Rydberg blockade on a 29-site patch of the square lattice, at detuning Δ = 2

29 atoms sit on a square grid of spacing 1 (dots are empty):
  1  2  3  4  5  6  7
  .  8  9 10 11 12  .
  . 13 14 15 16 17  .
 18 19 20 21 22 23 24
  . 25 26 27 28 29  .
A radius of 2.1 blockades 116 pairs. No such pair may be doubly excited. In units of half the Rabi frequency, H = −Σ σˣᵢ − Δk on the allowed configurations, where k counts excited atoms and Δ = 2. Bound the lowest energy E₀.

Bounds, including those on Hψ/ψ, ⟨k⟩ and the cliques' levels, are rounded outwards (lower ones down, upper ones up). Widths come from the printed bounds.

Keeping the blockade only inside the cliques {1,2,3,8}, {4,9,10,11,15}, {5,6,7,12}, {13,18,19,20,25}, {14,16}, {17,22,23,24,29}, {21,26,27,28} enlarges the space, which can only lower the energy. Each clique is then a superatom whose drive grows as √size, with lowest level −(2 + √(4 + 4×5))/2 > −3.45, −(2 + √(4 + 4×4))/2 > −3.237 and −(2 + √(4 + 4×2))/2 > −2.733, so E₀ ≥ −3×3.45 − 3×3.237 − 2.733 = −22.794.

Off-diagonal elements are ≤ 0, so E₀ ≥ min Hψ/ψ for any ψ > 0 (Barta). The N(k) configurations with k excitations leave at most F(k) atoms free to be excited. Take ψ = 0.78ᵏ. Then Hψ/ψ (last column) is lowest for an excited set that leaves the most free:
k | N | such a set | its free atoms | F | −k/0.78 − 2k − 0.78F ≥
0 | 1 | {} | {1…29} | 29 | −22.62
1 | 29 | {1} | {4,5,6,7,9…29} | 25 | −22.79
2 | 290 | {1,7} | {4,9,10,11,13…29} | 21 | −22.95
3 | 1264 | {1,4,7} | {13,14,16…29} | 16 | −22.33
4 | 2496 | {1,4,7,18} | {14,16,17,21,22,23,24,26,27,28,29} | 11 | −21.71
5 | 2118 | {1,4,7,14,18} | {17,22,23,24,27,28,29} | 7 | −21.88
6 | 644 | {1,4,7,14,18,27} | {17,23,24} | 3 | −22.04
7 | 36 | {1,4,7,13,16,24,26} | {} | 0 | −22.98
So this ψ gives E₀ ≥ −22.98. From above, ψ = 1ᵏ weights the rows by N×1ᵏ ≈ 1, 29, 290, 1264, 2496, 2118, 644, 36. The unrounded weights give ⟨k⟩ ≥ 4.229, so E₀ ≤ −(2 + 2/1)⟨k⟩ ≤ −16.91.

Now let ψ be any function of k. Barta gives E₀ ≥ −22.03 if every ratio r(k) = ψ(k+1)/ψ(k) has F(k)r(k) ≤ 22.03 − 2k − k/r(k−1). Rounding each down:
  r(0) = 22.03/29 → 0.759
  r(1) = (22.03 − 2 − 1/0.759)/25 → 0.748
  r(2) = (22.03 − 4 − 2/0.748)/21 → 0.731
  r(3) = (22.03 − 6 − 3/0.731)/16 → 0.745
  r(4) = (22.03 − 8 − 4/0.745)/11 → 0.787
  r(5) = (22.03 − 10 − 5/0.787)/7 → 0.81
  r(6) = (22.03 − 12 − 6/0.81)/3 → 0.874
and finally 22.03 − 14 − 7/0.874 ≈ 0.021 ≥ 0. This is a tridiagonal eigenproblem with squared off-diagonals (k+1)F(k) = 29, 50, 63, 64, 55, 42, 21. Rayleigh's upper bound replaces F(k) by its mean (k+1)N(k+1)/N(k), giving 29, 2²×290/29 ≈ 40.0, 3²×1264/290 ≈ 39.2, 4²×2496/1264 ≈ 31.6, 5²×2118/2496 ≈ 21.2, 6²×644/2118 ≈ 10.9, 7²×36/644 ≈ 2.74.

Barta's and Rayleigh's bounds, each optimized separately, with parameters counted after symmetry and widths relative to the 4.4828 that driving provably gains below −14:
  ψ(k), from the two tridiagonal eigenvalues (7 parameters): [−22.0244, −17.0959], 110%
  a factor per excited atom (17 parameters, 0.2 s): [−21.7515, −18.2973], 77%
  × a function of k (23 parameters, 0.2 s): [−20.3133, −18.3249], 44%
  × a factor per free atom (38 parameters, 0.4 s): [−19.1613, −18.4531], 16%
  × pair factors at distance 2 in the blockade graph (121 parameters, 8 s): [−18.8509, −18.4650], 8.6%
  eigenvector (all 6878 configurations): [−18.4829, −18.4828]

Elsewhere ψ(k) gives [−5.99, −5.24] at Δ = −4, [−13.91, −10.67] at Δ = 0 and [−141.05, −140.13] at Δ = 20. For large Δ the ends approach −7Δ − 21/Δ and −7Δ − 2.74/Δ.